The scattering length of the finite-range potential r(1 − r) in the s wave, bounded by its Born series

In the continuum in three dimensions, H = −∇² + g v(r) (ħ = 1, mass ½), with v(r) = r(1 − r) for r < 1 and v = 0 beyond. At zero energy and ℓ = 0 the radial function R approaches 1 − a/r. How tightly do N Born terms confine a at g = −11.6 and g = 400, and what changes with ℓ = 1?

Bounds are rounded outwards (lower ones down, upper ones up), as is the limit on the eigenvalues x, but coefficients in formulas go to the nearest. Percentages, except shares of μ, come from the printed numbers.

Expand R = Σ(−g)ⁿfₙ from the free solution f₀ = 1. Later orders are bounded and solve −fₙ₊₁″ − 2fₙ₊₁′/r = v fₙ with fₙ₊₁′(1) = −fₙ₊₁(1). Then a = m₀g − m₁g² + m₂g³ − …, with mₙ = fₙ₊₁(1).

v f₀ = r − r²
f₁ = 1/12 − r³/12 + r⁴/20
m₀ = 1/20 = 0.05
v f₁ = r/12 − r²/12 − r⁴/12 + 2r⁵/15 − r⁶/20
f₂ = 59/10080 − r³/144 + r⁴/240 + r⁶/504 − r⁷/420 + r⁸/1440
m₁ = 17/5040 ≈ 0.003373016
v f₂ = 59r/10080 − 59r²/10080 − r⁴/144 + r⁵/90 − r⁶/240 + r⁷/504 − 11r⁸/2520 + 31r⁹/10080 − r¹⁰/1440
f₃ = 8033/19958400 − 59r³/120960 + 59r⁴/201600 + r⁶/6048 − r⁷/5040 + r⁸/17280 − r⁹/45360 + r¹⁰/25200 − 31r¹¹/1330560 + r¹²/224640
m₂ = 227/982800 ≈ 0.0002309727
m₃ ≈ 0.00001583707, m₄ ≈ 1.086038×10⁻⁶, m₅ ≈ 7.447681×10⁻⁸, m₆ ≈ 5.107374×10⁻⁹

These are moments of a positive measure μ on the eigenvalues x of the Birman–Schwinger kernel K = √v (−∇²)⁻¹ √v, and a = ∫ g dμ/(1 + gx). Here Tr K = 1/12 ≈ 0.083333, which exceeds each x, so 0 < x < 1/12. For g > −12, Jensen's inequality for dμ shows that (g/20)/(1 + 17g/252) is below a for repulsion and above it for attraction. For x dμ it gives a ≤ g/20 − (17g²/5040)/(1 + 227g/3315). For (1 − 12x)dμ, whose mean is (m₁ − 12m₂)/(m₀ − 12m₁) = 197/3120, it gives a ≥ (52g/1323)/(1 + 197g/3120) + (283g/26460)/(1 + g/12). With m₀m₂ − m₁² = 283/1651104000, m₀m₃ − m₁m₂ ≈ 1.2779×10⁻⁸ and m₁m₃ − m₂² ≈ 7.0281×10⁻¹¹, the two-point Gauss rule sharpens the first formula to (g/20 + 0.000354726g²)/(1 + 21521g/288660 + 7603g²/18542160). Decimals are shown rounded, while these formulas, the Born sums and the bounds use unrounded ones. The tables use such rules for N moments, fixing nodes at the ends of the range as needed (Radau, Lobatto), and gaps are relative to a as found by direct integration.

At g = −11.6 the sector has no bound state, since 11.6 < 12:
N | Born sum | lower | upper | gap
1 | −0.5800 | −17.4 | −0.58 | 601%
2 | −1.034 | −14.2 | −2.66 | 413%
3 | −1.394 | −5.43 | −2.7867 | 95%
4 | −1.681 | −3.05 | −2.796426 | 9.1%
5 | −1.909 | −2.7992 | −2.7965189 | 0.096%
6 | −2.091 | −2.796583 | −2.796521129 | 0.0022%
Direct integration (uncertified) gives −2.796521142, so the four-term sum misses by 40% and the Gauss rule by 0.0034%.

At g = 400 the series diverges, its radius being below m₀/m₁ ≈ 14.82:
N | Born sum | lower | upper | gap
1 | 20.00 | 0.582 | 20.0 | 2410%
2 | −519.7 | 0.714 | 4.29 | 444%
3 | 14260 | 0.723 | 0.991 | 33%
4 | −391200 | 0.7959 | 0.972 | 22%
5 | 1.073×10⁷ | 0.7965 | 0.8120 | 1.9%
6 | −2.943×10⁸ | 0.80524 | 0.8117 | 0.80%
7 | 8.074×10⁹ | 0.80526 | 0.80593 | 0.083%
Direct integration (uncertified) gives 0.80576, so the upper bound has 94% of the slack at N = 4. The hard sphere's a ≤ 1 beats the upper bound up to N = 2.

With ℓ = 1, R approaches r − a/r², R/r = Σ(−g)ⁿfₙ, f₀ = 1 and −fₙ₊₁″ − 4fₙ₊₁′/r = v fₙ with fₙ₊₁′(1) = −3fₙ₊₁(1):
v f₀ = r − r²
f₁ = 1/36 − r³/18 + r⁴/28
m₀ = 1/126 ≈ 0.007936508
v f₁ = r/36 − r²/36 − r⁴/18 + 23r⁵/252 − r⁶/28
f₂ = 23/42336 − r³/648 + r⁴/1008 + r⁶/972 − 23r⁷/17640 + r⁸/2464
m₁ = 23/187110 ≈ 0.0001229223
m₂ = 17651/8581613040, m₃ ≈ 3.494764×10⁻⁸
Now Tr K = 1/36 ≈ 0.027778 and Tr K² = 5/15876 ≈ 0.00031494, so 0 < x < 1/56. For g > −56, 0.00178949g/(1 + 1186g/161343) + 0.00614702g/(1 + g/56) ≤ a ≤ g/126 − (23g²/187110)/(1 + 17651g/1054872). At g = −11.6 that is −0.112628 ≤ a ≤ −0.112587, around the integrated −0.11260325, a gap of 0.036% instead of 95%. The Gauss rule (g/126 + 0.0000374180g²)/(1 + 0.0202029g + 0.0000537448g²) gives a ≤ −0.11260312. Numerically, the largest x is 1/58.58 instead of 1/14.58, and its share of μ 88% instead of 98%.